Testing the textbook uncertainty estimate for a Coulomb-plus-cubic potential in two dimensions

(a) A particle in two dimensions has H = −∇² + V with V = r³ − 2/r (ħ²/2m = 1). E₀ is its lowest energy. The kinetic energy here is at least 1/⟨r²⟩. Let C be the minimum over s > 0 of F = 1/s² + V(s). Prove or refute the claim E₀ ≥ C.
(b) E₀ is its lowest energy with angular momentum ℓ = 1. The kinetic energy here is at least 4/⟨r²⟩. Let C be the minimum over s > 0 of F = 4/s² + V(s). The rest is as in (a).

Bounds, including those on C, are rounded outwards (lower ones down, upper ones up). Gaps and percentages come from the rounded numbers as printed.

(a) The ground state has no node, so work among radial states. Here ∇²ψ = ψ″ + ψ′/r, with weight r.

Jensen's inequality would settle it if V were convex in r², but −2/r is concave in it. Here F = s³ − 2/s + 1/s², and
  s²(F + 1/2) = s⁵ + s²/2 − 2s + 1 = s(s − 2/3)²(s² + 4s/3 + 4/3) + (91/54)(s − 10/13)² + 1/351 ≥ 0
while F(2/3) = 8/27 − 3 + 9/4 = −49/108 < −0.453. So C is at most that, and at least −1/2 = −0.5.

The state ψ = e^(−ar) has ⟨rⁿ⁺¹⟩/⟨rⁿ⟩ = (n + 2)/(2a), and kinetic energy a². So ⟨H⟩ = a² + 3/a³ − 4a, which has a minimum near a = 2.19, and a = 7/3 gives E₀ ≤ 49/9 + 81/343 − 28/3 = −11276/3087 < −3.652. That is less than C, so the claim is false.

A valid lower bound. For real W(r), integrating ‖ψ′ + Wψ‖² by parts gives H = A†A + U, with A = d/dr + W and U = V + div W − W², where div W = W′ + W/r (it is enough to treat ψ that vanish near r = 0). As A†A ≥ 0, E₀ ≥ inf U, and a number lies under U if the difference can be written with no negative term. With W = br + a, U = r³ − b²r² − 2abr + 2b − a² + (a − 2)/r, and inf U is largest near a = 2.00 and b = 0.167. For W = r/4 + 2,
  div W = 1/2 + 2/r and W² = r²/16 + r + 4
  U = r³ − r²/16 − r − 7/2
  U + 47/12 = r³ − r²/16 − r + 5/12 = r(r − 1/2)² + (15/16)(r − 2/3)² ≥ 0
so E₀ ≥ −47/12 > −3.917.

So −3.917 ≤ E₀ ≤ −3.652, a gap of 5.7% of the kinetic energy (4.63). Numerically (uncertified) E₀ ≈ −3.7242. On the same scale the lower bound misses it by 4.2%, and the upper by 1.6%. C ≈ −0.4756 lies above the numerical E₀ by 70% of that scale.

(b) Writing ψ = re^(iθ)f(r) makes f a radial function in 4 dimensions, with ∇²f = f″ + 3f′/r and weight r³.

Jensen's inequality would settle it if V were convex in r², but −2/r is concave in it. Here F = s³ − 2/s + 4/s², and
  s²(F − 14/5) = s⁵ − 14s²/5 − 2s + 4 = (s − 9/8)²(s³ + 9s²/4 + 243s/64 + 16009/47104) + (601859/235520)(s − 955/808)² ≥ 0
while F(6/5) = 216/125 − 5/3 + 25/9 = 3194/1125 < 2.840. So C is at most that, and at least 14/5 = 2.8.

The state f = e^(−a²r²/2) has ⟨rⁿ⁺²⟩/⟨rⁿ⟩ = (n + 4)/(2a²) and ⟨r⟩ = 3√π/(4a), and kinetic energy 2a². So ⟨H⟩ = 2a² + 15√π/(8a³) − √π·a, which has a minimum near a = 1.30, and a = 4/3 gives E₀ ≤ 32/9 + 405√π/512 − 4√π/3 < 2.595. That is less than C, so the claim is false.

A valid lower bound. For real W(r), integrating ‖f′ + Wf‖² by parts gives H = A†A + U, with A = d/dr + W and U = V + div W − W², where div W = W′ + 3W/r (it is enough to treat f that vanish near r = 0). With W = br + a/r, U = r³ − b²r² + 4b − 2ab − 2/r + (2a − a²)/r², and inf U is largest near a = 0.216 and b = 1.50. For W = 22r/15 + 7/(30r),
  div W = 88/15 + 7/(15r²) and W² = 484r²/225 + 154/225 + 49/(900r²)
  U = r³ − 484r²/225 + 1166/225 − 2/r + 371/(900r²)
  r²(U − 29/12) = r⁵ − 484r⁴/225 + 2489r²/900 − 2r + 371/900 = (r − 1/2)²[(r − 5/4)²(r + 157/450) + (r − 21/20)² + 19r/3600 + 1/800] + r³/300 ≥ 0
so E₀ ≥ 29/12 > 2.416.

So 2.416 ≤ E₀ ≤ 2.595, a gap of 5.2% of the kinetic energy (3.43). Numerically (uncertified) E₀ ≈ 2.5722. On the same scale the lower bound misses it by 4.6%, and the upper by 0.66%. C ≈ 2.8050 lies above the numerical E₀ by 6.8% of that scale.